Classical Heisenberg spins on the centred rectangular lattice, with J₁, J₂, J₃ and J₆

The infinite centred rectangular lattice consists of the integer points (x, y) with x + y even, with metric R² = x² + 2y². Each site has a classical unit vector S in three dimensions, and H = Σ J Sᵢ·Sⱼ, counting each pair once, with couplings labelled by symmetry class.

class | R² | example | pairs per site
1 | 3 | (0,0) to (1,1) | 2
2 | 4 | (0,0) to (2,0) | 1
3 | 8 | (0,0) to (0,2) | 1
6 | 16 | (0,0) to (4,0) | 1

Bound the ground-state energy per site, E₀, for (J₁, J₂, J₃, J₆) = (4, 3, 1, −1), (−10, 7, 7, −10), (−20, −13, −8, 1) and (10, 4, 5, 3).

Decimal bounds are rounded outwards (lower ones down, upper ones up). The field that saturates the spins is rounded up, and gaps come from the printed bounds.

The Luttinger–Tisza method relaxes |S| = 1 on every site to ⟨|S|²⟩ = 1 on average. The energy is then a quadratic form in Fourier modes, so E₀ ≥ min λ(k), where λ is Λ = ½ Σ J e^(ik·r), summed over the separations r. Here k·r = ux + vy.
Λ = 2J₁ cos u cos v + J₂ cos 2u + J₃ cos 2v + J₆ cos 4u

Symmetric points of the zone give:
k₁ = (0°, 0°): 2J₁ + J₂ + J₃ + J₆
k₂ = (90°, 90°): J₆ − J₂ − J₃
k₃ = (0°, 180°): J₂ + J₃ + J₆ − 2J₁

For (4, 3, 1, −1), in terms of each class's mean C = ⟨Sᵢ·Sⱼ⟩, the energy per site is E = 8C₁ + 3C₂ + C₃ − C₆ ≥ −13. A squared sum of the spins a, b, c, … of a cluster is never negative, and averaging it over the cluster's symmetry images constrains these means. Brackets give the classes of its pairs. Elaborate squares can do better than simple ones, but are listed only where they match the best bound from λ.
On the triangle a (0,0), b (2,0), c (1,1) [ac, bc in class 1; ab in 2], L₁ = ⟨|a + b + c|²⟩ = 3 + 4C₁ + 2C₂ ≥ 0.
On the rhombus a (1,−1), b (0,0), c (2,0), d (1,1) [ab, ac, bd, cd in 1; bc in 2; ad in 3], ⟨|a + b + c + d|²⟩ = 4 + 8C₁ + 2C₂ + 2C₃, so L₂ = 2 + 4C₁ + C₂ + C₃ ≥ 0. So E + 6 = L₁ + L₂ + (1 − C₆) ≥ 0.
In floating point, λ = 11, −5, −5 at the symmetric points. The least found is −5, at k₂ and k₃. A grid of N steps along each reciprocal period misses at most B(2π/N)²/8, where B sums bounds on Λ's second derivatives in those phases. With B = 24, the grids N = 8, 64, 8192 (refined only where needed, in interval arithmetic) each have the least λ = −5, and so prove E₀ ≥ −6.9, −5.029, −5.0001.
Collinear spins at azimuth k·r on the site at r, with k = (0°, 180°), all at polar angle 90° (as whenever none is given), have C = (−1, 1, 1, 1) and E = −5. So −5.0001 ≤ E₀ ≤ −5. Relative to the size of the upper bound, the gaps were 160% (bonds), 20% (squares) and 0.0020% (Luttinger–Tisza, all from the grid and rounding). The lower bound used only ⟨|S|²⟩ = 1, so it holds for every mode. The uniform mode has eigenvalue 11, so at magnetization M, E ≥ −5.0001 + 16.0001M², and a field h ≥ 32.01, which adds −hM, saturates the spins.

For (−10, 7, 7, −10), E = −20C₁ + 7C₂ + 7C₃ − 10C₆ ≥ −44.
On the sites of L₂, ⟨|b + c − a − d|²⟩ = 4 − 8C₁ + 2C₂ + 2C₃, so L₃ = 2 − 4C₁ + C₂ + C₃ ≥ 0. So E + 24 = 5L₃ + 2(1 + C₂) + 2(1 + C₃) + 10(1 − C₆) ≥ 0.
Here λ = −16, −24, 24 at the symmetric points. The least found is −24, at k₂.
Collinear spins with k = (90°, 90°) have C = (0, −1, −1, 1) and E = −24. So E₀ = −24. The gaps were 83% (bonds) and 0 (squares).

For (−20, −13, −8, 1), E = −40C₁ − 13C₂ − 8C₃ + C₆ ≥ −62.
On (−2,0), (0,0), (2,0) [ab, bc in 2; ac in 6], ⟨|2b − a − c|²⟩ = 6 − 8C₂ + 2C₆, so L₄ = 3 − 4C₂ + C₆ ≥ 0. So E + 60 = L₄ + 40(1 − C₁) + 9(1 − C₂) + 8(1 − C₃) ≥ 0.
Here λ = −60, 22, 20 at the symmetric points. The least found is −60, at k₁.
Collinear spins with k = (0°, 0°) have C = (1, 1, 1, 1) and E = −60. So E₀ = −60. The gaps were 3.3% (bonds) and 0 (squares).

For (10, 4, 5, 3), E = 20C₁ + 4C₂ + 5C₃ + 3C₆ ≥ −32.
On the sites of L₄, L₅ = ⟨|a − b + c|²⟩ = 3 − 4C₂ + 2C₆ ≥ 0. So E + 53/4 = 5L₂ + (1/4)L₅ + (5/2)(1 + C₆) ≥ 0.
Here λ = 32, −6, −8 at the symmetric points. A numerical search suggests the line k = (q, 180° − q). Along it, with t = cos 2q, λ = 6t² − t − 13, which is least at t = 1/12, where it is −313/24. The least found is −13.0417, at k = (42.6°, 137.4°). With B = 62, the grids N = 8, 64, 8192 have the least λ = −13, −13.0404, −13.04167, and so prove E₀ ≥ −17.8, −13.116, −13.0417.
Coplanar spins with k = (42.6°, 137.4°) have C = (−0.54184, 0.08368, 0.08368, −0.98600) and E ≤ −13.0416. So −13.0417 ≤ E₀ ≤ −13.0416. The gaps were 145% (bonds), 1.6% (squares) and 0.00077% (Luttinger–Tisza, all from the grid and rounding).